A donor and its image at an impenetrable interface

Let r₁ and r₂ be the distances from z = −2 and z = 2 on the axis. An electron is kept to z > 0, with ψ = 0 on the boundary and H = −½∇² − 0.8/r₁ − 1/r₂ (its own image is neglected), in effective atomic units. Enclose E, the lowest level that is odd in y, in the continuum (y, z) plane.

Bounds are rounded outwards (lower ones down, upper ones up), as are the least and greatest ratios before they are added. Gaps come from the printed numbers.

Removing the wall and merging the charges gives E ≥ −18/25. Dropping the image and moving the wall up to the nucleus instead gives E ≤ −2/25.

With ξ, η = (r₁ ± r₂)/4 and ψ = y f(ξ)g(η), 2r₁r₂(H − ε)ψ/ψ = α(ξ) + β(η), where
  αf = (1 − ξ²)f″ − 3ξf′ − (8εξ² + 7.2ξ)f,
  βg = (η² − 1)g″ + 3ηg′ + (8εη² − 0.8η)g.
For positive f and g that vanish at the wall, min α + min β ≥ 0 proves E ≥ ε, and max α + max β ≤ 0 proves E ≤ ε, since (H − ε)ψ/ψ then has one sign (Barta). Write ε = −p²/8. Put t = (ξ − 1)/(ξ + 1) in f and η = 1 − t in g, with derivatives in t from now on. The form f = e^(−pξ)(ξ + 1)^σ u(t), with σ = 3.6/p − 1.5, keeps α bounded. When a quotient's numerator and denominator are expanded in t^j(1 − t)^(n − j), it is a weighted mean of the ratios of their coefficients.

At p = 1.62:
  81αu = −(81t − 162t² + 81t³)u″ − (121.5 − 569.88t − 76.5t²)u′ − (64.7136 + 71.5t)u,
  u = 6 + t,
  α = (−509.7816 + 76.1664t + 5t²)/[81(6 + t)],
  with ratios −509.7816/486 ≈ −1.0489, −943.3968/1053 ≈ −0.8959, −428.6152/567 ≈ −0.7559.
  βg = −(2t − t²)g″ − (3 − 3t)g′ − (3.4244 − 6.0488t + 2.6244t²)g, and a finite β needs g″(1) = 0,
  g = (1 − t)(25 − 13t + 9t² − 3t³ + t⁴) = 25 − 38t + 22t² − 12t³ + 4t⁴ − t⁵,
  β = (28.39 − 24.2628t + 32.936t² − 17.1704t³ − 10.1904t⁴ + 13.922t⁵ − 2.6244t⁶)/(25 − 13t + 9t² − 3t³ + t⁴),
  with ratios 28.39/25 ≈ 1.1356, 146.0772/137 ≈ 1.0663, 337.472/319 ≈ 1.0579, 439.7456/403 ≈ 1.0912, 319.1364/291 ≈ 1.0967, 122.8/114 ≈ 1.0772, 21/19 ≈ 1.1053.
Since −1.049 + 1.057 > 0, E ≥ −0.3281.

At p = 1.59:
  5618αu = −(5618t − 11236t² + 5618t³)u″ − (8427 − 38380.48t − 5777t²)u′ − (5888.3742 + 5427t)u,
  u = 7 + t,
  α = (−49645.6194 − 5496.8942t + 350t²)/[5618(7 + t)],
  with ratios −49645.6194/39326 ≈ −1.262, −104788.133/84270 ≈ −1.243, −54792.5136/44944 ≈ −1.219.
  βg = −(2t − t²)g″ − (3 − 3t)g′ − (3.3281 − 5.8562t + 2.5281t²)g,
  g = (1 − t)(26 − 13t + 9t² − 3t³ + t⁴) = 26 − 39t + 22t² − 12t³ + 4t⁴ − t⁵,
  β = (30.4694 − 24.4735t + 36.1859t² − 20.4446t³ − 8.6496t⁴ + 13.4405t⁵ − 2.5281t⁶)/(26 − 13t + 9t² − 3t³ + t⁴),
  with ratios 30.4694/26 ≈ 1.172, 158.3429/143 ≈ 1.107, 370.8594/334 ≈ 1.110, 488.952/423 ≈ 1.156, 359.438/306 ≈ 1.175, 140/120 ≈ 1.167, 24/20 ≈ 1.200.
Since −1.21 + 1.20 < 0, E ≤ −0.3160.

Polynomials fitted to flatten α and β do better, and are checked exactly. Numerical solutions guide the fits and each ε. The ranges are taken at ε ≈ E, and gaps are relative to the free level's binding 2/9 for charge 1.
degree | range of α | range of β | lower | upper | relative gap | seconds
2 | 3.7e-5 | 3.4 | −0.47 | −0.22 | 1.1 | 0.2
3 | 1.1e-6 | 0.13 | −0.3277 | −0.3196 | 0.036 | 0.2
4 | 6.1e-8 | 0.12 | −0.3255 | −0.3186 | 0.031 | 0.1
6 | 4.5e-10 | 0.0028 | −0.32217 | −0.32200 | 7.7e-4 | 0.1
8 | 6.2e-12 | 9.9e-5 | −0.3220879 | −0.3220822 | 2.6e-5 | 0.2
11 | 2.0e-14 | 6.9e-7 | −0.322085125 | −0.322085085 | 1.8e-7 | 0.2
α and β approach the separation constants −1.115 and 1.115 (uncertified).

Varying the nucleus's z:
nucleus's z | lower | upper
1.4 | −0.30955 | −0.30954
1.8 | −0.31940 | −0.31939
2 | −0.32209 | −0.32208
2.8 | −0.32254 | −0.32253